Anticommutation bounds for the Kitaev–Γ model on a ring of 12

With Pauli matrices X, Y, Z on 12 sites, H is the sum of
XᵢXⱼ − YᵢZⱼ − ZᵢYⱼ on i–j = 1–2, 6–7, 11–12
YᵢYⱼ − XᵢZⱼ − ZᵢXⱼ on i–j = 1–12, 2–3, 4–5, 7–8, 9–10
ZᵢZⱼ − XᵢYⱼ − YᵢXⱼ on i–j = 3–4, 5–6, 8–9, 10–11
Bound its lowest eigenvalue E₀.

Bounds, including those on the stars' eigenvalues, are rounded outwards (lower ones down, upper ones up). Percentages come from the printed bounds.

The 36 terms alone give E₀ ≥ −36×1 = −36. If strings P anticommute in pairs, (Σ cP)² = Σ c². Split H into such groups, and add up their minima:
  X₁X₂ − Z₁X₁₂ ≥ −√2
  −Y₁Z₂ − X₁Z₁₂ ≥ −√2
  −Z₁Y₂ − X₂Z₃ ≥ −√2
  X₆X₇ − Z₇X₈ ≥ −√2
  −Y₆Z₇ + Y₇Y₈ ≥ −√2
  −Z₆Y₇ − X₅Y₆ ≥ −√2
  X₁₁X₁₂ + Y₁Y₁₂ ≥ −√2
  −Y₁₁Z₁₂ + Z₁₀Z₁₁ ≥ −√2
  −Z₁₁Y₁₂ − Y₁₀X₁₁ ≥ −√2
  Y₂Y₃ − X₃Y₄ ≥ −√2
  −Z₂X₃ − Y₃X₄ ≥ −√2
  Y₄Y₅ + Z₃Z₄ ≥ −√2
  −X₄Z₅ − Y₅X₆ ≥ −√2
  −Z₄X₅ + Z₅Z₆ ≥ −√2
  −X₇Z₈ − X₈Y₉ ≥ −√2
  Y₉Y₁₀ − X₁₀Y₁₁ ≥ −√2
  −X₉Z₁₀ + Z₈Z₉ ≥ −√2
  −Z₉X₁₀ − Y₈X₉ ≥ −√2
So E₀ ≥ −18×√2 ≥ −25.456.

Or split H into stars, each with half of each of one site's bonds. Their lowest eigenvalues are at least −1.001 for {1…12}, so E₀ ≥ −12.012.

From above, take a stabilizer state with Y₁Z₂ = Z₁₁Y₁₂ = Z₂X₃ = X₉Z₁₀ = X₃Y₄ = Y₅X₆ = Y₈X₉ = +1 and Y₁Y₁₂ = Y₄Y₅ = Y₇Y₈ = Z₁₀Z₁₁ = −1. The other 25 terms average 0, as each anticommutes with one of these (X₁X₂ with Y₁Y₁₂, Z₁Y₂ with Y₁Y₁₂, X₆X₇ with Y₇Y₈, Y₆Z₇ with Y₇Y₈, Z₆Y₇ with Y₅X₆, X₁₁X₁₂ with Y₁Y₁₂, Y₁₁Z₁₂ with Y₁Y₁₂, X₁Z₁₂ with Y₁Z₂, …). So E₀ ≤ −11×1 = −11.

A Lanczos vector on 4096 states certifies E₀ ≤ −11.99999. Relative to that upper bound, the groups are 112% off, the stars 0.10% and the stabilizer state 8.3%. A moment bound minimizes ⟨H⟩ requiring only ⟨O†O⟩ ≥ 0, for O in the span of 1 and:
  the 36 single Paulis (594 moments after symmetry, 0.2 s): E₀ ≥ −35.636, 197% off
  the 36 terms, knowing only which anticommute (Lovász): E₀ ≥ −25.456, 112% off
  the terms, with their true products (558 moments): E₀ ≥ −12.00001, <0.001% off
  + all strings on a site or bond (4968 moments, 32 s): E₀ ≥ −12.00001, <0.001% off

Uncertified means of each type of term:
term | Lovász | last relaxation | a ground state
XX | −0.707 | −0.333 | −0.333
YZ | 0.707 | 0.333 | 0.333
ZY | 0.707 | 0.333 | 0.333
YY | −0.707 | −0.333 | −0.333
XZ | 0.707 | 0.333 | 0.333
ZX | 0.707 | 0.333 | 0.333
ZZ | −0.707 | −0.333 | −0.333
XY | 0.707 | 0.333 | 0.333
YX | 0.707 | 0.333 | 0.333